Degenerate orbitals and ferromagnetism on a graph of nine sites and 16 bonds

N electrons have the one-particle Hamiltonian T for each spin, and a repulsion U > 0 on every site. Find the lowest eigenvalue E₀ and all ground states for
  (a) T = (−c₁†c₂ + c₁†c₃ + c₂†c₃ − c₂†c₄ − c₃†c₄ + c₄†c₅ − c₄†c₆ + c₄†c₇ − c₅†c₆ + c₅†c₇ + c₅†c₈ − c₆†c₇ + c₆†c₉ + c₇†c₈ − c₇†c₉ − c₈†c₉ + h.c.); N = 2
  (b) T = (2c₁†c₂ + 2c₁†c₃ + 2c₂†c₃ + 2c₂†c₄ + c₃†c₄ + c₄†c₅ + 2c₄†c₆ + 2c₄†c₇ + 2c₅†c₆ + 2c₅†c₇ + c₅†c₈ + 4c₆†c₇ + c₆†c₉ + c₇†c₈ + 2c₇†c₉ + 2c₈†c₉ + h.c.) + 6c₂†c₂ + 3c₃†c₃ + 3c₆†c₆ + 3c₇†c₇ + 3c₉†c₉; N = 2
  (c) T = (c₁†c₂ + c₁†c₃ + 2c₂†c₃ + 4c₂†c₄ + 2c₃†c₄ + 2c₄†c₅ + c₄†c₆ + c₄†c₇ + 2c₅†c₆ + 2c₅†c₇ + c₅†c₈ + c₆†c₇ + 2c₆†c₉ + c₇†c₈ + 2c₇†c₉ + 2c₈†c₉ + h.c.) + 3c₂†c₂ + 3c₄†c₄ + 3c₅†c₅ + 6c₉†c₉; N = 2
  (d) T = (2c₁†c₂ + c₁†c₃ + 2c₂†c₃ + 2c₂†c₄ + c₃†c₄ + c₄†c₅ + c₄†c₆ + c₄†c₇ + c₅†c₆ + c₅†c₇ + 2c₅†c₈ + c₆†c₇ + 2c₆†c₉ + c₇†c₈ + c₇†c₉ + c₈†c₉ + h.c.) + 6c₂†c₂ + 3c₆†c₆ + 3c₈†c₈; N = 2

(a) With b = c₁ − c₂, c₁ + c₃, c₂ + c₃ − c₄, c₄ + c₅ − c₆ + c₇, c₅ + c₈, c₆ + c₉, c₇ + c₈ − c₉, Σ b†b has T's hoppings and the diagonal (2, 2, 2, 2, 2, 2, 2, 2, 2). So T = Σ b†b − 2Σ c†c, and as the squares and the repulsion are nonnegative, E₀ ≥ −2N = −4. Equality requires that no site is doubly occupied, and that all electrons are in orbitals that every b annihilates. These are spanned by
  φ₁ = (−1, −1, 1, 0, 0, 0, 0, 0, 0)
  φ₂ = (0, 0, 0, 0, −1, −1, 0, 1, 1)
Filling each with spin up reaches the bound. Sites 3 and 9 belong to one orbital each, so in a ground state each orbital has just one electron. Where two orbitals overlap, avoiding double occupancy then makes their spins symmetric (Mielke and Tasaki). No two orbitals overlap. That leaves free spins 1/2 and 1/2, or 4 ground states, at E₀ = −4.

(b) With b = c₁ + 2c₂, c₁ + 2c₃, 2c₂ + c₃ + c₄, c₄ + c₅ + 2c₆ + 2c₇, c₅ + c₈, c₆ + c₉, c₇ + c₈ + 2c₉, Σ b†b has T's hoppings and the diagonal (2, 8, 5, 2, 2, 5, 5, 2, 5). So T = Σ b†b − 2Σ c†c, and E₀ ≥ −2N = −4. The null orbitals are
  φ₁ = (2, −1, −1, 3, −1, 0, −1, 1, 0)
  φ₂ = (4, −2, −2, 6, 0, −1, −2, 0, 1)
Sites 8 and 9 belong to one orbital each. Some of the overlaps link φ₁ and φ₂ at site 1, so the ground states are one multiplet of spin 1, at E₀ = −4.

(c) With b = c₁ + c₂, c₁ + c₃, 2c₂ + c₃ + 2c₄, c₄ + 2c₅ + c₆ + c₇, c₅ + c₈, c₆ + 2c₉, c₇ + c₈ + 2c₉, Σ b†b has T's hoppings and the diagonal (2, 5, 2, 5, 5, 2, 2, 2, 8). So T = Σ b†b − 2Σ c†c, and E₀ ≥ −2N = −4. The null orbitals are
  φ₁ = (2, −2, −2, 3, −1, 0, −1, 1, 0)
  φ₂ = (8, −8, −8, 12, 0, −6, −6, 0, 3)
Sites 8 and 9 belong to one orbital each. Some of the overlaps link φ₁ and φ₂ at site 1, so the ground states are one multiplet of spin 1, at E₀ = −4.

(d) With b = c₁ + 2c₂, c₁ + c₃, 2c₂ + c₃ + c₄, c₄ + c₅ + c₆ + c₇, c₅ + 2c₈, 2c₆ + c₉, c₇ + c₈ + c₉, Σ b†b has T's hoppings and the diagonal (2, 8, 2, 2, 2, 5, 2, 5, 2). So T = Σ b†b − 2Σ c†c, and E₀ ≥ −2N = −4. The null orbitals are
  φ₁ = (6, −3, −6, 12, −8, 0, −4, 4, 0)
  φ₂ = (6, −3, −6, 12, 0, −4, −8, 0, 8)
Sites 8 and 9 belong to one orbital each. Some of the overlaps link φ₁ and φ₂ at site 1, so the ground states are one multiplet of spin 1, at E₀ = −4.